Weighted clusters for the spin-1 Heisenberg model on the stacked honeycomb lattice, J = (1, 1)

Spins 1 sit on the infinite stacked honeycomb lattice (identical layers directly above each other). Its 3D cell has two sites (A1, A2), and A2(−1,0,0) is A2 shifted by (−1,0,0) cells. Each cell's five bonds form two symmetry classes:
class 1, J₁ = 1: A1–A2, A1–A2(−1,0,0), A1–A2(0,−1,0) (in a layer, making sheets)
class 2, J₂ = 1: A1–A1(0,0,1), A2–A2(0,0,1) (between layers, making chains)
H = Σ J Sᵢ·Sⱼ counts each bond once, with ħ = 1. Bound the ground-state energy per site, e.

Bounds are rounded outwards (lower ones down, upper ones up), and a tiny safety margin can shift even round values. Gaps and percentages come from the printed numbers.

Let c₁, c₂ be the means of ⟨S·S⟩ over each class. Then e = 1.5 c₁ + c₂. Adding angular momenta shows 3c₁ + 2c₂ ≥ −6 on a five-arm star (A1, A2, A1(0,0,1), A1(0,0,−1), A2(−1,0,0), A2(0,−1,0)). Multiplying by 0.5 gives e ≥ −3.0000.

Any state bounds e from above. These repeat a unit along the given cell vectors, perhaps with commuting or disjoint gates on top, so that interval arithmetic can evaluate them on the infinite lattice.
optimized unit | repeated by | e ≤
four unentangled spins | (1,0,0) (0,1,0) (0,0,2) | −2.5 + 10⁻⁶
four spins with 10 commuting gates exp(−iθSᶻSᶻ), one a bond, in local axes | (1,0,0) (0,1,0) (0,0,2) | −2.7620
two 10-site clusters | (2,−1,−2) (1,0,2) (1,−2,0) | −2.6490
two 10-site clusters joined by six 3-site and one 2-site gate | (2,−1,−2) (1,0,2) (1,−2,0) | −2.7324

For Anderson's cluster bound, spread one cell's total couplings, 3 for c₁ and 2 for c₂, over the matching terms in a cluster, to make an operator W. Averaged over its symmetry copies, ⟨W⟩ = 2e in the ground state, so e ≥ λ/2 for its lowest eigenvalue λ. The weights can be tuned, and other terms added with weights that cancel over equivalent places, since neither changes that average. These are six of 27 clusters tried with tuned weights, each the best trade-off of bound and simplicity in its size range, except V, picked as a weaker contrast:
I, a class-2 bond with two of its eight neighbours: A1, A1(0,0,1), A2(−1,0,0), A2(0,−1,0)
II, A1 with four of its five neighbours: A1, A2(−1,0,0), A2(0,−1,0), A1(0,0,1), A1(0,0,−1)
III, A1 with its five neighbours: A1, A1(0,0,1), A1(0,0,−1), A2, A2(−1,0,0), A2(0,−1,0)
IV, A1 with its five neighbours and two further sites: A1, A1(0,0,1), A1(0,0,−1), A1(0,0,2), A1(0,0,−2), A2, A2(−1,0,0), A2(0,−1,0)
V, a class-2 bond with six of its eight neighbours: A1, A1(0,0,1), A2, A2(−1,0,0), A2(0,−1,0), A2(0,0,1), A2(−1,0,1), A2(0,−1,1)
VI, A1 with its five neighbours and four further sites: A1, A1(0,0,1), A1(0,0,−1), A1(0,0,2), A1(0,0,−2), A1(0,0,3), A1(0,0,−3), A2, A2(−1,0,0), A2(0,−1,0)

The table has certified lower bounds on e, with the number of free weights in brackets. The gap is from a row's best bound to the best trial state's energy, relative to that energy's magnitude, 2.7620.
cluster | sites | bonds by class | equal weights | tuned weights | added pair terms | added four-site terms | gap | seconds
I | 4 | 2+1 | −3.3487 | none free | none free | none free | 21% | <0.1
II | 5 | 2+2 | −3.1492 | none free | none free | none free | 14% | <0.1
III | 6 | 3+2 | −3.0001 | none free | none free | none free | 8.6% | <0.1
IV | 8 | 3+4 | −3.2361 | −3.0001 (1) | −3.0001 (4) | none free | 8.6% | 0.3
V | 8 | 6+4 | −3.3092 | −3.1768 (1) | −3.1768 (2) | none free | 15% | 0.3
VI | 10 | 3+6 | −3.2285 | −2.9993 (2) | −2.9742 (12) | not run | 7.7% | 9
On VI, tuned weights close 49% of the gap from −3.2285 and added pair terms 5.4%. The 6 sites of III beat the 8 of V by 0.1767.

Number the sites of III from 1 to 6. Equal weights put 1 for c₁ on 1–4, 1–5, 1–6; 1 for c₂ on 1–2, 1–3. For total Sᶻ = 2, 3, 4, 5, 6, W's lowest levels are −6.0000, −6.0000, −6.0000, −1.0000, 5.0000, and no other sector goes below the least of them. Interval Cholesky factorization proves W ≥ −6.0001, so e ≥ −3.0001.

The best lower bound is the table's entry for VI with added pair terms, whose certificate isn't printed. So −2.9742 ≤ e ≤ −2.7620, which is 0.2620 to 0.4742 below the unentangled state's −2.5. Quantum Monte Carlo on 864 sites at temperature 1/20 gives an uncertified −2.8053 ± 0.0005, 80% of the way from the lower bound to the upper.
uncertified mean | optimum of cluster VI | best trial state | difference × coefficient in e
c₁ | −1.1914 | −1.1048 | 0.1299
c₂ | −1.1871 | −1.1048 | 0.0823
The last column adds up to 0.2122, which is cluster VI's gap.

Reusing cluster III, without added terms, at other values of J₂ gives these bounds, beside its uncertified means:
J₂ | e ≥ | c₁ | c₂
0.25 | −2.1960 | −1.32 | −0.89
0.5 | −2.4371 | −1.28 | −1.03
0.75 | −2.7082 | −1.24 | −1.13
1.25 | −3.3067 | −1.16 | −1.25
1.5 | −3.6244 | −1.13 | −1.29
2 | −4.2838 | −1.06 | −1.34
Used as a trial state at another J₂, the original ground state has energy e + (c₂)(J₂ − 1), which can't be below that row's bound. Since e ≤ −2.7620, J₂ = 2 gives c₂ ≥ (−4.2838 + 2.7620)/1 ≥ −1.522 and J₂ = 0.25 gives c₂ ≤ (−2.1960 + 2.7620)/(−0.75) ≤ −0.754.